Two-electron density-matrix bounds for acrolein (H₂CCHCHO), (10e, 9o)

The model geometry is planar Cs, with these bond lengths in Å: C1–C2 1.33; C2–C3 1.46; C3–O 1.20; C1–H1 1.08; C1–H2 1.08; C2–H3 1.08; C3–H4 1.11. Angles: C3–C2–C1 122°, O–C3–C2 125°, H3–C2–C1 122°, H1–C1–C2 122°, H2–C1–C2 121°, H4–C3–C2 114°. Dihedrals: O–C3–C2–C1 180°, C3–C2–C1–H1 180°. H is the Coulomb Hamiltonian of 10 electrons in the 9 natural orbitals of a ¹A′ CASSCF/cc-pVDZ solution, with 10 inner orbitals (10 a′) kept full. This finite model is defined by its integrals in double precision, and its lower bounds say nothing about the continuum.

Orbitals (Cs labels; main atomic weights):
1 (a′): nonbonding; O 2s 42%, O 2p 33%
2 (a′): σ(C1–H2, C2–H3); C2 2p 25%, H3 1s 21%, C1 2p 20%
3 (a′): σ(C1–H2, C2–H3); H2 1s 27%, H3 1s 22%, C1 2p 21%
4 (a″): π(C–C, C–O); C3 2p 32%, O 2p 32%, C2 2p 23%
5 (a″): π(C1–C2, C3–O); C1 2p 34%, O 2p 32%, C2 2p 27%
6 (a″): π*(C1–C2, C3–O); C1 2p 37%, C3 2p 23%, O 2p 21%
7 (a″): π*(C–C, C–O); C3 2p 37%, C2 2p 31%, C1 2p 15%
8 (a′): σ*(C1–H2, C2–H3); H2 1s 36%, H3 1s 24%, C1 2p 13%
9 (a′): σ*(C1–H2, C2–H3); H3 1s 30%, C2 2p 18%, H2 1s 18%

The determinant Φ with occupations |222220000⟩ lies at −190.7754 hartree. E is H's lowest singlet eigenvalue, in millihartree (mEh) from there, and −E will be called the correlation energy. How closely does each positivity condition bound E, and what does it forbid?

Energy bounds are rounded outwards (lower ones down, upper ones up). The gaps and percentages that follow come from the printed numbers, and are rounded down where marked ≥.

⟨H⟩ is linear in the one- and two-electron density matrices (the moments), so its minimum under conditions that every state obeys is a lower bound, here certified in interval arithmetic. The minimizing moments are called the optimum. With annihilators a, occupations n = a†a and their total N, ⟨B†B⟩ ≥ 0 for any linear combination B of monomials aa (D), a†a† (Q) or a†a (G). For aaa (T1) or a†aa (T2), the three-electron terms cancel in ⟨B†B + BB†⟩ ≥ 0. The moments are spin-invariant, and obey the sum rules ⟨X(N − 10)⟩ = ⟨XS_z⟩ = 0 for X = 1 or a†a. So the 10 electrons form 15 singlet and 30 triplet pairs, and the 8 holes 10 and 18. The 906 distinct moments fill blocks of these sizes.
operators | A′ | A″
D, Q, spin 0 | 25 | 20
D, Q, spin 1 | 16 | 20
G, spin 0 | 41 | 40
G, spin 1 | 41 | 40
T1, spin 1/2 | 120 | 120
T1, spin 3/2 | 40 | 44
T2, spin 1/2 | 365 | 364
T2, spin 3/2 | 160 | 164

H couples Φ by V = 141 mEh to a function with occupations |222111100⟩ that lies Δ = 1172 above it, so those two alone reach about Δ/2 − √(V² + Δ²/4) = −17. Full CI (2,676 ¹A′ functions) gives a state Ψ with the leading weights |222220000⟩ 0.904, |222111100⟩ 0.030, |222202000⟩ 0.025, |222022000⟩ 0.0077, |211220011⟩ 0.0067, |222020200⟩ 0.0049 and occupations 1.998, 1.982, 1.981, 1.938, 1.903, 0.105, 0.057, 0.019, 0.018. Ψ proves E ≤ −101.3318 and is numerically exact, so a lower bound's gap to that is its own slack. Among cheaper upper bounds, CISD (121 functions) gives −95.2, CISDT (541 functions) gives −95.5 and CISDTQ (1,395 functions) gives −101.210.

In the ladder, Pauli caps each spin orbital at one electron. An eigenvalue is the least value of a condition's mean square over B with coefficients of norm 1, and the last column has those below −10⁻⁵ of the next two conditions, at each optimum.
conditions | E ≥ | gap | gap over −E | seconds | eigenvalues
D | −7478 | 7376.6682 | 7280% | 0.4 | Q −4.0, G −20
D+Pauli | −5274 | 5172.6682 | 5105% | 0.4 | Q −1.0, G −6.2
DQ | −406 | 304.6682 | 301% | 0.4 | G −2.1, T1 −0.48
DG | −114.42 | 13.0882 | 13% | 0.7 | Q −0.036, T1 −0.035
DQG | −108.68 | 7.3482 | 7.3% | 0.7 | T1 −0.0066, T2 −0.013
DQG+T1 | −102.770 | 1.4382 | 1.4% | 1.6 | T2 −0.0028
DQG+T2 | −101.4373 | 0.1055 | 0.10% | 15 | –
DQG+T1+T2 | −101.4371 | 0.1053 | 0.10% | 16 | –

D alone lets orbital 1 [nonbonding] hold 4.99 electrons, and Pauli closes 30% of the D gap.

The D+Pauli optimum violates Q, for example on orbital 1 [nonbonding]. For B = a†₁↑a†₁↓, B†B = (1−n₁↑)(1−n₁↓) = 1 − n₁↑ − n₁↓ + n₁↑n₁↓ has the mean 0.001 in Ψ, but −1.000 in that optimum. In all, Q closes 94% of the D+Pauli gap. Imposing this inequality alone gives E ≥ −4818, or 9.4% of the gain from Q.

The DQ optimum violates G, for example on orbitals 2, 3 [σ(C1–H2, C2–H3)] and 8, 9 [σ*(C1–H2, C2–H3)]. Take B₁ = a†₂↑a₃↑ and B₂ = a†₈↓a₉↓.
rounded mean of | Ψ | DQ
B₁†B₁ = (1−n₂↑)n₃↑ = n₃↑ − n₂↑n₃↑ | 0.009 | −0.020
B₂†B₂ = (1−n₈↓)n₉↓ = n₉↓ − n₈↓n₉↓ | 0.009 | −0.080
B₁†B₂ = a†₃↑a₂↑a†₈↓a₉↓ = a†₃↑a†₈↓a₉↓a₂↑ | −0.004 | −0.463
The last column's −0.080 for B₂ is already impossible, and the cross term makes it worse. For B = B₁ + B₂, ⟨B†B⟩ = −0.020 − 0.080 − 2×0.463 = −1.026, against 0.010 in Ψ. In all, G closes 98% of the DQ gap. Imposing this 2×2 block alone gains next to nothing. All of G on these 4 orbitals gives E ≥ −295.0, or 37% of the gain from G.

The DG optimum violates Q, for example on orbitals 1 [nonbonding], 5 [π(C1–C2, C3–O)] and 6 [π*(C1–C2, C3–O)]. Take B₁ = a†₆↑a†₆↓, B₂ = a†₅↑a†₅↓ and B₃ = a†₁↑a†₁↓.
rounded mean of | Ψ | DG
B₁†B₁ = (1−n₆↑)(1−n₆↓) = 1 − n₆↑ − n₆↓ + n₆↑n₆↓ | 0.930 | 0.929
B₂†B₂ = (1−n₅↑)(1−n₅↓) = 1 − n₅↑ − n₅↓ + n₅↑n₅↓ | 0.032 | 0.038
B₃†B₃ = (1−n₁↑)(1−n₁↓) = 1 − n₁↑ − n₁↓ + n₁↑n₁↓ | 0.001 | 0.003
B₁†B₂ = a₆↓a₆↑a†₅↑a†₅↓ = a†₅↑a†₅↓a₆↓a₆↑ | −0.155 | −0.181
B₁†B₃ = a₆↓a₆↑a†₁↑a†₁↓ = a†₁↑a†₁↓a₆↓a₆↑ | −0.018 | −0.039
B₂†B₃ = a₅↓a₅↑a†₁↑a†₁↓ = a†₁↑a†₁↓a₅↓a₅↑ | 0.004 | −0.008
For B = B₁ + 3B₂ + 3B₃, the last column gives ⟨B†B⟩ = 0.929 + 9×0.038 + 9×0.003 − 6×0.181 − 6×0.039 − 18×0.008 = −0.166, against 0.261 in Ψ. In all, Q closes 44% of the DG gap. Imposing this 3×3 block alone gives E ≥ −114.35, or 1.2% of the gain from Q. All of Q on these 3 orbitals gives E ≥ −114.31, or 1.9% of that gain.

The DQG optimum violates T1, for example on orbitals 3 [σ(C1–H2, C2–H3)], 4 [π(C–C, C–O)], 5 [π(C1–C2, C3–O)] and 8 [σ*(C1–H2, C2–H3)]. Take B₁ = a₈↓a₅↑a₃↑ and B₂ = a₈↓a₄↑a₃↑ (braces are anticommutators).
rounded mean of | Ψ | DQG
{B₁†, B₁} = n₃↑n₅↑n₈↓ + (1−n₃↑)(1−n₅↑)(1−n₈↓) = 1 − n₃↑ − n₅↑ − n₈↓ + n₃↑n₅↑ + n₃↑n₈↓ + n₅↑n₈↓ | 0.0039 | 0.0000
{B₂†, B₂} = n₃↑n₄↑n₈↓ + (1−n₃↑)(1−n₄↑)(1−n₈↓) | 0.0041 | −0.0006
{B₁†, B₂} = [n₃↑n₈↓ − (1−n₃↑)(1−n₈↓)]a†₅↑a₄↑ = −(1 − n₃↑ − n₈↓)a†₅↑a₄↑ | −0.0002 | 0.0026
The last column's −0.0006 for B₂ is already impossible, and the cross term makes it worse. For B = B₁ − B₂, ⟨B†B + BB†⟩ = 0.0000 − 0.0006 − 2×0.0026 = −0.0058, against 0.0084 in Ψ. In all, T1 closes 80% of the DQG gap. Imposing this 2×2 block alone gains next to nothing. All of T1 on these 4 orbitals gains next to nothing.

The DQG optimum violates T2, for example on orbitals 3 [σ(C1–H2, C2–H3)], 6 [π*(C1–C2, C3–O)], 7 [π*(C–C, C–O)] and 8 [σ*(C1–H2, C2–H3)]. Take B₁ = a†₇↓a₈↑a₃↓ and B₂ = a†₆↓a₈↑a₃↓.
rounded mean of | Ψ | DQG
{B₁†, B₁} = n₃↓(1−n₇↓)n₈↑ + (1−n₃↓)n₇↓(1−n₈↑) = n₇↓ − n₃↓n₇↓ + n₃↓n₈↑ − n₇↓n₈↑ | 0.0041 | −0.0001
{B₂†, B₂} = n₃↓(1−n₆↓)n₈↑ + (1−n₃↓)n₆↓(1−n₈↑) | 0.0040 | −0.0007
{B₁†, B₂} = −[n₃↓n₈↑ − (1−n₃↓)(1−n₈↑)]a†₆↓a₇↓ = (1 − n₃↓ − n₈↑)a†₆↓a₇↓ | −0.0002 | 0.0025
The last column's −0.0007 for B₂ is already impossible, and the cross term makes it worse. For B = B₁ − B₂, ⟨B†B + BB†⟩ = −0.0001 − 0.0007 − 2×0.0025 = −0.0058, against 0.0085 in Ψ. In all, T2 closes 99% of the DQG gap. Imposing this 2×2 block alone gains next to nothing. All of T2 on these 4 orbitals gives E ≥ −108.65, or 0.4% of the gain from T2.

The DQG+T1 optimum violates T2, for example on orbitals 1 [nonbonding] and 8 [σ*(C1–H2, C2–H3)]. For B = a†₁↓a₈↑a₁↑, {B†, B} = n₁↑(1−n₁↓)n₈↑ + (1−n₁↑)n₁↓(1−n₈↑) = n₁↓ − n₁↑n₁↓ + n₁↑n₈↑ − n₁↓n₈↑ has the mean 0.00002 in Ψ, but −0.00019 in that optimum. In all, T2 closes 93% of the DQG+T1 gap. Imposing this inequality alone gives E ≥ −102.767, or 0.2% of the gain from T2. All of T2 on these 2 orbitals gives E ≥ −102.767, or 0.2% of that gain.

The optima's moments, here and above, are uncertified. In this selection, n with no arrow counts both spins, and S is an orbital's spin.
rounded mean of | Ψ | DQG+T1+T2 | DQG+T1 | DQG | DQ
n₁ | 1.998 | 1.998 | 1.997 | 1.997 | 1.867
n₂ | 1.982 | 1.982 | 1.982 | 1.980 | 1.343
n₃ | 1.981 | 1.981 | 1.978 | 1.978 | 1.262
n₄ | 1.938 | 1.938 | 1.938 | 1.937 | 1.360
n₅ | 1.903 | 1.903 | 1.902 | 1.895 | 1.093
n₆ | 0.105 | 0.105 | 0.107 | 0.111 | 1.123
n₇ | 0.057 | 0.057 | 0.056 | 0.060 | 0.557
n₈ | 0.019 | 0.019 | 0.020 | 0.021 | 0.768
n₉ | 0.018 | 0.018 | 0.018 | 0.020 | 0.627
a†₆↑a†₆↓a₅↓a₅↑ | −0.155 | −0.155 | −0.157 | −0.172 | −0.040
a†₆↑a†₆↓a₄↓a₄↑ | −0.087 | −0.087 | −0.087 | −0.085 | −0.078
a†₇↑a†₇↓a₄↓a₄↑ | −0.073 | −0.073 | −0.075 | −0.098 | 0.008
S₆·S₇ | −0.023 | −0.023 | −0.022 | −0.017 | 0.247
S₄·S₅ | −0.022 | −0.022 | −0.021 | −0.015 | 0.215

So −101.4371 ≤ E ≤ −101.3318. CISD provably holds at least 95.2/108.68 ≥ 87.5% of the correlation energy by DQG, and 95.2/101.4371 ≥ 93.8% by DQG+T1+T2.